Three-index conditions on a few orbitals: HSiP⁺ with P–Si–H at 120°, (5e, 5o)

The model geometry is linear, with these bond lengths in Å: Si–P 2.03; Si–H 1.49. From there the angle P–Si–H is set to 120°. H is the Coulomb Hamiltonian of 5 electrons in the 5 natural orbitals of a ²A′ CASSCF/cc-pVDZ solution, with 12 inner orbitals (10 a′, 2 a″) kept full. This finite model is defined by its integrals in double precision, and its lower bounds say nothing about the continuum.

Orbitals (Cs labels; main atomic weights):
1 (a″): π(Si–P); P 3p 63%, Si 3p 35%
2 (a′): mixed; P 3p 39%, Si 3s 23%, P 3s 21%
3 (a′): in-plane π(Si–P); P 3p 69%, Si 3p 24%
4 (a′): in-plane π*(Si–P); P 3p 53%, Si 3p 28%
5 (a″): π*(Si–P); Si 3p 60%, P 3p 36%

The determinant Φ with occupations |22100⟩ and unpaired spins up lies at −629.8445 hartree. E is H's lowest doublet eigenvalue, in millihartree (mEh) from there, and −E will be called the correlation energy. On which orbitals must T1 and T2′ be imposed to mend the DQG lower bound?

Energy bounds are rounded outwards (lower ones down, upper ones up). The gaps and percentages that follow come from the printed numbers.

⟨H⟩ is linear in the one- and two-electron density matrices (the moments), so its minimum under conditions that every state obeys is a lower bound, here certified in interval arithmetic. The minimizing moments are called the optimum. With annihilators a, occupations n = a†a and their total N, ⟨B†B⟩ ≥ 0 for any linear combination B of monomials aa (D), a†a† (Q) or a†a (G). For aaa (T1) or a†aa (T2), the three-electron terms cancel in ⟨B†B + BB†⟩ ≥ 0. T2′ is ⟨B†B + CC†⟩ ≥ 0, where C is of type a†aa and B adds single annihilators to it. With S_z = S = 1/2, the sum rules are ⟨X(N↑ − 3)⟩ = ⟨X(N↓ − 2)⟩ = ⟨XS₊⟩ = 0 for X = 1 or a†a.

Full CI (39 ²A′ functions) gives a state Ψ with the leading weights |22100⟩ 0.888, |02102⟩ 0.024, |20120⟩ 0.024, |11111⟩ 0.022, |12011⟩ 0.0081, |21020⟩ 0.0077 and occupations 1.904, 1.890, 0.992, 0.113, 0.101. Another doublet lies only about 12 mEh higher, so an optimum may resemble a mixture of states more than Ψ. Ψ proves E ≤ −65.208 and is numerically exact, so a lower bound's gap to that is its own slack. DQG gives E ≥ −72.10 in 0.06 s, a gap of 6.892 mEh, or 11% of the correlation energy.

Restricted to k orbitals, T1 and T2′ are matrices with one row for each operator, or C(2k,3) + 2k C(2k,2) + 2k rows. The DQG optimum, with (uncertified) occupations 1.801, 1.880, 1.069, 0.135, 0.114, violates them by over 10⁻⁵ on 3 of the 10 pairs, 10 of the 10 triples and 5 of the 5 quadruples of orbitals. An eigenvalue is the least value of a condition's mean square over B with coefficients of norm 1. Each line below adds the conditions on one of the most violated sets to DQG, or on all sets of a size at once, as separate matrices.
orbitals | rows | lowest eigenvalue | E ≥ | DQG gap closed
{2,5} | 32 | −0.0067 | −71.86 | 3.5%
{1,5} | 32 | −0.0029 | −72.09 | 0.1%
{2,3,5} | 116 | −0.014 | −71.52 | 8.4%
{1,4,5} | 116 | −0.0098 | −71.70 | 5.8%
{1,2,5} | 116 | −0.0097 | −71.54 | 8.1%
{1,2,4,5} | 288 | −0.022 | −69.50 | 38%
{1,2,3,5} | 288 | −0.016 | −70.63 | 21%
{2,3,4,5} | 288 | −0.015 | −69.96 | 31%
{1,3,4,5} | 288 | −0.013 | −70.79 | 19%
all pairs | 320 | – | −71.82 | 4.1%
all triples | 1160 | – | −70.58 | 22%
all quadruples | 1440 | – | −68.45 | 53%

Now grow the best of those quadruples, 1 [π(Si–P)], 2 [mixed], 4 [in-plane π*(Si–P)] and 5 [π*(Si–P)], by adding each time the orbital that exposes the lowest eigenvalue. The DQG optimum violates T1 on the set. Take B₁ = a₄↓a₄↑a₁↑ and B₂ = a₅↑a₄↑a₂↓ (braces are anticommutators).
rounded mean of | Ψ | DQG
{B₁†, B₁} = n₁↑n₄↑n₄↓ + (1−n₁↑)(1−n₄↑)(1−n₄↓) = 1 − n₁↑ − n₄↑ − n₄↓ + n₁↑n₄↑ + n₁↑n₄↓ + n₄↑n₄↓ | 0.059 | 0.070
{B₂†, B₂} = n₂↓n₄↑n₅↑ + (1−n₂↓)(1−n₄↑)(1−n₅↑) | 0.005 | −0.002
{B₁†, B₂} = [n₄↑ + (1−n₄↑)]a†₁↑a†₄↓a₅↑a₂↓ = a†₁↑a†₄↓a₅↑a₂↓ | −0.013 | −0.021
The last column's −0.002 for B₂ is already impossible, and the cross term makes it worse. For B = B₁ + 3B₂, ⟨B†B + BB†⟩ = 0.070 − 9×0.002 − 6×0.021 = −0.074, against 0.026 in Ψ.
The DQG optimum violates T2′ on the set. Take B₁ = a†₅↑a₅↓a₂↓ and B₂ = a†₄↑a₅↓a₁↓.
rounded mean of | Ψ | DQG
{B₁†, B₁} = n₂↓(1−n₅↑)n₅↓ + (1−n₂↓)n₅↑(1−n₅↓) = n₅↑ − n₂↓n₅↑ + n₂↓n₅↓ − n₅↑n₅↓ | 0.023 | 0.027
{B₂†, B₂} = n₁↓(1−n₄↑)n₅↓ + (1−n₁↓)n₄↑(1−n₅↓) | 0.006 | 0.000
{B₁†, B₂} = −[n₅↓ + (1−n₅↓)]a†₂↓a†₄↑a₅↑a₁↓ = −a†₂↓a†₄↑a₅↑a₁↓ | 0.009 | 0.014
In the last column B₂ has a mean square of about zero, which by Cauchy–Schwarz leaves no room for such a cross term. For B = B₁ − 2B₂, ⟨B†B + BB†⟩ = 0.027 + 4×0.000 − 4×0.014 = −0.029, against 0.011 in Ψ. With 288 rows on {1,2,4,5} (0.2 s), E ≥ −69.50: 38% of the DQG gap is closed.

Orbital 3 [in-plane π(Si–P)] comes last. The previous optimum violates T1 on the enlarged set. Take B₁ = a₅↑a₃↓a₂↓, B₂ = a₅↓a₄↑a₂↓ and B₃ = a₅↑a₄↓a₂↓.
rounded mean of | Ψ | optimum
{B₁†, B₁} = n₂↓n₃↓n₅↑ + (1−n₂↓)(1−n₃↓)(1−n₅↑) = 1 − n₂↓ − n₃↓ − n₅↑ + n₂↓n₃↓ + n₂↓n₅↑ + n₃↓n₅↑ | 0.0382 | 0.0363
{B₂†, B₂} = n₂↓n₄↑n₅↓ + (1−n₂↓)(1−n₄↑)(1−n₅↓) | 0.0241 | 0.0249
{B₃†, B₃} = n₂↓n₄↓n₅↑ + (1−n₂↓)(1−n₄↓)(1−n₅↑) | 0.0151 | 0.0101
{B₁†, B₂} = [n₂↓ + (1−n₂↓)]a†₃↓a†₅↑a₅↓a₄↑ = a†₃↓a†₅↑a₅↓a₄↑ | −0.0036 | −0.0066
{B₁†, B₃} = [n₂↓n₅↑ − (1−n₂↓)(1−n₅↑)]a†₃↓a₄↓ = −(1 − n₂↓ − n₅↑)a†₃↓a₄↓ | −0.0135 | −0.0157
{B₂†, B₃} = [n₂↓ + (1−n₂↓)]a†₄↑a†₅↓a₅↑a₄↓ = a†₄↑a†₅↓a₅↑a₄↓ | −0.0116 | −0.0114
For B = B₁ + B₂ + 2B₃, the last column gives ⟨B†B + BB†⟩ = 0.0363 + 0.0249 + 4×0.0101 − 2×0.0066 − 4×0.0157 − 4×0.0114 = −0.0200, against 0.0151 in Ψ.
The previous optimum violates T2′ on the enlarged set. Take B₁ = a†₃↓a₃↑a₂↑, B₂ = a†₁↓a₅↑a₂↑, B₃ = a†₂↓a₄↑a₃↑ and B₄ = a†₂↓a₄↑a₂↑, with {B₂†, B₃} = 0.
rounded mean of | Ψ | optimum
{B₁†, B₁} = n₂↑n₃↑(1−n₃↓) + (1−n₂↑)(1−n₃↑)n₃↓ = n₃↓ + n₂↑n₃↑ − n₂↑n₃↓ − n₃↑n₃↓ | 0.9264 | 0.8515
{B₂†, B₂} = (1−n₁↓)n₂↑n₅↑ + n₁↓(1−n₂↑)(1−n₅↑) | 0.0566 | 0.0584
{B₃†, B₃} = (1−n₂↓)n₃↑n₄↑ + n₂↓(1−n₃↑)(1−n₄↑) | 0.0355 | 0.0330
{B₄†, B₄} = n₂↑(1−n₂↓)n₄↑ + (1−n₂↑)n₂↓(1−n₄↑) | 0.0187 | 0.0147
{B₁†, B₂} = −[n₂↑ + (1−n₂↑)]a†₁↓a†₃↑a₅↑a₃↓ = −a†₁↓a†₃↑a₅↑a₃↓ | −0.0293 | −0.0474
{B₁†, B₃} = −[n₃↑ + (1−n₃↑)]a†₂↑a†₂↓a₄↑a₃↓ = −a†₂↑a†₂↓a₄↑a₃↓ | −0.0584 | −0.0488
{B₁†, B₄} = −[n₂↑ + (1−n₂↑)]a†₂↓a†₃↑a₄↑a₃↓ = −a†₂↓a†₃↑a₄↑a₃↓ | 0.0577 | 0.0656
{B₂†, B₄} = −[n₂↑ + (1−n₂↑)]a†₂↓a†₅↑a₄↑a₁↓ = −a†₂↓a†₅↑a₄↑a₁↓ | 0.0195 | 0.0181
{B₃†, B₄} = [(1−n₂↓)n₄↑ − n₂↓(1−n₄↑)]a†₃↑a₂↑ = −(n₂↓ − n₄↑)a†₃↑a₂↑ | −0.0178 | −0.0178
For B = B₁ + 3B₂ − 3B₃ − 9B₄, the last column gives ⟨B†B + BB†⟩ = 0.8515 + 9×0.0584 + 9×0.0330 + 81×0.0147 − 6×0.0474 + 6×0.0488 − 18×0.0656 − 54×0.0181 − 54×0.0178 = −0.2462, against 0.3918 in Ψ. With 580 rows on {1,2,3,4,5} (0.5 s), E ≥ −65.912: 90% of the DQG gap is closed, and 0.704 mEh (1.1% of the correlation energy) is left.

Leaving one orbital out loses part of the full gain, from DQG to T1 and T2′ on all orbitals:
orbital | occupation in Ψ | E ≥ | share of the full gain lost
1 [π(Si–P)] | 1.904 | −69.96 | 65%
2 [mixed] | 1.890 | −70.79 | 79%
3 [in-plane π(Si–P)] | 0.992 | −69.50 | 58%
4 [in-plane π*(Si–P)] | 0.113 | −70.63 | 76%
5 [π*(Si–P)] | 0.101 | −70.89 | 80%